A two-electron GaSb quantum dot in a magnetic field

Two electrons move in a continuous plane with ħω₀ = 1 meV of parabolic confinement and a perpendicular field of 0.1 T. GaSb is modelled by one band with m* = 0.041, dielectric constant 15.7 and |g*| = 9, taking 1 hartree = 27211.4 meV and μ_B = 0.057884 meV/T as exact. Is the ground state a singlet or a triplet?

Bounds on ε, on energies and on the fields at which levels change order are rounded outwards (lower ones down, upper ones up). Percentages come from the printed bounds.

In meV, ½ħω_c = 0.057884 × 0.1/0.041 = 0.141180, ħω = √(1² + 0.141180²) = 1.00992, and the effective hartree is 27211.4 × 0.041/15.7² = 4.52622. So the relative motion is p² + r²/4 + λ/r with λ = √(4.52622/1.00992) = 2.11702. If λ/r raises its lowest level of angular momentum m by ε, the energy is 1.00992(2 + m + ε) − 0.141180m, less 9 × 0.057884 × 0.1 = 0.052096 for the triplets of odd m. Only m ≥ 0 can win.

In the free state, Bazley gives ε ≥ min(λ/⟨r⟩, 2), and first order ε ≤ λ⟨r⟩/(2m + 1). The tangent 1/r ≥ 3/2a − r²/2a³ leaves an oscillator.
m | ⟨r⟩ | Bazley | a | tangent | first order
0 | √(π/2) | 1.689 | 1.9 | 1.6713 + 1(√0.3827 − 1), so 1.289 | 2.654
1 | (3/2)√(π/2) | 1.126 | 2.2 | 1.4434 + 2(√0.6024 − 1), so 0.995 | 1.327
2 | (15/8)√(π/2) | 0.900 | 2.6 | 1.2214 + 3(√0.7591 − 1), so 0.835 | 0.995

Now let f be that state times n powers of r. Rayleigh–Ritz gives upper bounds, and the inner projection λ/r ≥ λ|g⟩⟨g|r|g⟩⁻¹⟨g|, on the functions g = (free Hamiltonian − energy)f, gives lower ones.
m | at λ = 0 | simple bounds | n = 8
0 | 2.020 | [3.725, 4.701] | [3.83295, 3.83296]
1 | 2.836 | [3.973, 4.177] | [4.05114, 4.05115]
2 | 3.757 | [4.666, 4.763] | [4.71583, 4.71584]
The tangent at a = 3 puts m = 3 above 5.312 even with the Zeeman term, and rises by about 0.79 for each further m. So the ground state is the m = 0 singlet, with the m = 1 triplet 0.21818 to 0.21820 meV higher. Of the listed m, the simple bounds would leave m = 0 and 1 open.

The first five m have these energies at other fields, where a higher m may lie lower.
B (T) | ħω | λ | m = 0 | m = 1 | m = 2 | m = 3 | m = 4
0 | √(1 + 0²) = 1.000 | 2.127 | [3.801, 3.802] | [4.208, 4.209] | [4.953, 4.954] | [5.809, 5.810] | [6.714, 6.715]
0.025 | √(1 + 0.035295²) = 1.0006 | 2.127 | [3.803, 3.804] | [4.162, 4.163] | [4.885, 4.886] | [5.693, 5.694] | [6.577, 6.578]
0.05 | √(1 + 0.07059²) = 1.002 | 2.125 | [3.809, 3.810] | [4.120, 4.121] | [4.823, 4.824] | [5.585, 5.586] | [6.448, 6.449]
0.15 | √(1 + 0.2118²) = 1.022 | 2.104 | [3.871, 3.872] | [3.999, 4.000] | [4.629, 4.630] | [5.216, 5.217] | [6.008, 6.009]
0.2 | √(1 + 0.2824²) = 1.039 | 2.087 | [3.923, 3.924] | [3.964, 3.965] | [4.564, 4.565] | [5.069, 5.070] | [5.834, 5.835]
0.3 | √(1 + 0.4235²) = 1.086 | 2.042 | [4.069, 4.070] | [3.941, 3.942] | [4.492, 4.493] | [4.847, 4.848] | [5.567, 5.568]

These selected pairs of levels provably change order:
m | n | between (T) | width/upper end | time
0 and 1 | 2 | 0.213 and 0.230 | 7.4% | 0.31 s
0 and 1 | 3 | 0.22348 and 0.22355 | 0.031% | 0.25 s
0 and 1 | 4 | 0.22350 and 0.22351 | 0.0045% | 0.24 s
1 and 3 | 8 | 1.12318 and 1.12319 | 0.00089% | 0.28 s